Three lower bounds compared for a quadratic-plus-quartic potential in three dimensions

(a) A particle in three dimensions has H = −∇² + V with V = 9r⁴ − 2r² (ħ²/2m = 1). E₀ is its lowest energy with angular momentum ℓ = 1. Bound E₀ by a solvable potential, by a factorization and by Temple's inequality.
(b) As in (a), with ℓ = 3.

Bounds are rounded outwards (lower ones down, upper ones up). Gaps, percentages and ratios of misses come from the rounded numbers as printed.

(a) Writing ψ = rYf(r), with Y a spherical harmonic, makes f a radial function in 5 dimensions, with ∇²f = f″ + 4f′/r and weight r⁴.

The harmonic potential V₀ = 49r²/4 has levels eₙ = (7/2)(4n + 5). Since
  V − V₀ + 17/3 = 9r⁴ − 57r²/4 + 17/3 = 9(r² − 19/24)² + 5/192 ≥ 0
min–max gives E₀ ≥ 35/2 − 17/3 = 71/6.

For real W(r), integrating ‖f′ + Wf‖² by parts gives H = A†A + U, with A = d/dr + W and U = V + div W − W², where div W = W′ + 4W/r (it is enough to treat f that vanish near r = 0). As A†A ≥ 0, E₀ ≥ inf U, and a number lies under U if the difference can be written with no negative term. With W = br² + a, U = (9 − b²)r⁴ − (2ab + 2)r² + 6br − a² + 4a/r, and inf U is largest near a = 0.953 and b = 2.92. For W = 35r²/12 + 11/12,
  div W = 35r/2 + 11/(3r) and W² = 1225r⁴/144 + 385r²/72 + 121/144
  U = 71r⁴/144 − 529r²/72 + 35r/2 − 121/144 + 11/(3r)
  r(U − 105/8) = 71r⁵/144 − 529r³/72 + 35r²/2 − 2011r/144 + 11/3 = (r − 2/3)²[(71/144)r(r − 2)² + (71/27)(r − 5/3)² + 67r/648 + 919/972] + 37r²/972 + 31r/3888 ≥ 0
so E₀ ≥ 105/8 > 13.12.

Let E₁ be the next level in this sector. The harmonic potential V₀ = 16r² has levels eₙ = 4(4n + 5). Since
  V − V₀ + 9 = 9r⁴ − 18r² + 9 = 9(r² − 1)² ≥ 0
min–max gives E₁ ≥ 36 − 9 = 27. If E₁ ≥ ρ, then (H − E₀)(H − ρ) ≥ 0, so a state of mean energy η < ρ and variance σ² gives Temple's bounds η − σ²/(ρ − η) ≤ E₀ ≤ η.

For f = φ = e^(−2r²), (H − 20)f = (9r⁴ − 18r²)φ. Averaging over the normalized φ², ⟨rⁿ⁺²⟩/⟨rⁿ⟩ = (n + 5)/8, so ⟨r²⟩ = 5/8, ⟨r⁴⟩ = 35/64, ⟨r⁶⟩ = 315/512 and ⟨r⁸⟩ = 3465/4096. Then
  (f, (H − 20)f) = ⟨9r⁴ − 18r²⟩ = 315/64 − 45/4 = −405/64
  ‖(H − 20)f‖² = ⟨81r⁸ − 324r⁶ + 324r⁴⟩ = 280665/4096 − 25515/128 + 2835/16 = 189945/4096
so η = 20 − 405/64 = 875/64 and σ² = 189945/4096 − (405/64)² = 405/64. Thus E₀ ≥ 875/64 − (405/64)/(27 − 875/64) > 13.19.

So 13.19 ≤ E₀ ≤ 13.68, a gap of 3.6% of the height above the bottom of the well (13.6). Numerically (uncertified) E₀ ≈ 13.474. On the same scale the lower bounds 11.83, 13.12 and 13.19 miss it by 12%, 2.6% and 2.1%, and the upper by 1.5%. Here Temple's inequality comes 0.354/0.284 ≈ 1.2 times closer than the factorization.

(b) Writing ψ = r³Yf(r), with Y a spherical harmonic, makes f a radial function in 9 dimensions, with ∇²f = f″ + 8f′/r and weight r⁸.

The harmonic potential V₀ = 16r² has levels eₙ = 4(4n + 9). Since
  V − V₀ + 9 = 9r⁴ − 18r² + 9 = 9(r² − 1)² ≥ 0
min–max gives E₀ ≥ 36 − 9 = 27.

For real W(r), integrating ‖f′ + Wf‖² by parts gives H = A†A + U, with A = d/dr + W and U = V + div W − W², where div W = W′ + 8W/r (it is enough to treat f that vanish near r = 0). With W = br² + a, U = (9 − b²)r⁴ − (2ab + 2)r² + 10br − a² + 8a/r, and inf U is largest near a = 1.34 and b = 2.94. For W = 117r²/40 + 11/8,
  div W = 117r/4 + 11/r and W² = 13689r⁴/1600 + 1287r²/160 + 121/64
  U = 711r⁴/1600 − 1607r²/160 + 117r/4 − 121/64 + 11/r
  r(U − 115/4) = 711r⁵/1600 − 1607r³/160 + 117r²/4 − 1961r/64 + 11 = (r − 1)²[(r − 2)²(711r/1600 + 2133/800) + 283r/1600 + 17/80] + (1/16)(r − 7/5)² ≥ 0
so E₀ ≥ 115/4 = 28.75.

The harmonic potential V₀ = 25r² has levels eₙ = 5(4n + 9). Since
  V − V₀ + 81/4 = 9r⁴ − 27r² + 81/4 = 9(r² − 3/2)² ≥ 0
min–max gives E₁ ≥ 65 − 81/4 = 179/4.

For f = φ = e^(−9r²/4), (H − 81/2)f = (9r⁴ − 89r²/4)φ. Averaging over the normalized φ², ⟨rⁿ⁺²⟩/⟨rⁿ⟩ = (n + 9)/9, so ⟨r²⟩ = 1, ⟨r⁴⟩ = 11/9, ⟨r⁶⟩ = 143/81 and ⟨r⁸⟩ = 715/243. Then
  (f, (H − 81/2)f) = ⟨9r⁴ − 89r²/4⟩ = 11 − 89/4 = −45/4
  ‖(H − 81/2)f‖² = ⟨81r⁸ − 801r⁶/2 + 7921r⁴/16⟩ = 715/3 − 12727/18 + 87131/144 = 6545/48
so η = 81/2 − 45/4 = 117/4 and σ² = 6545/48 − (45/4)² = 235/24. Thus E₀ ≥ 117/4 − (235/24)/(179/4 − 117/4) = 5323/186 > 28.61.

So 28.75 ≤ E₀ ≤ 29.25, a gap of 1.7% of the height above the bottom of the well (29.1). Numerically (uncertified) E₀ ≈ 29.038. On the same scale the lower bounds 27.00, 28.75 and 28.61 miss it by 7.0%, 0.99% and 1.5%, and the upper by 0.73%. Here the factorization comes 0.428/0.288 ≈ 1.5 times closer than Temple's inequality.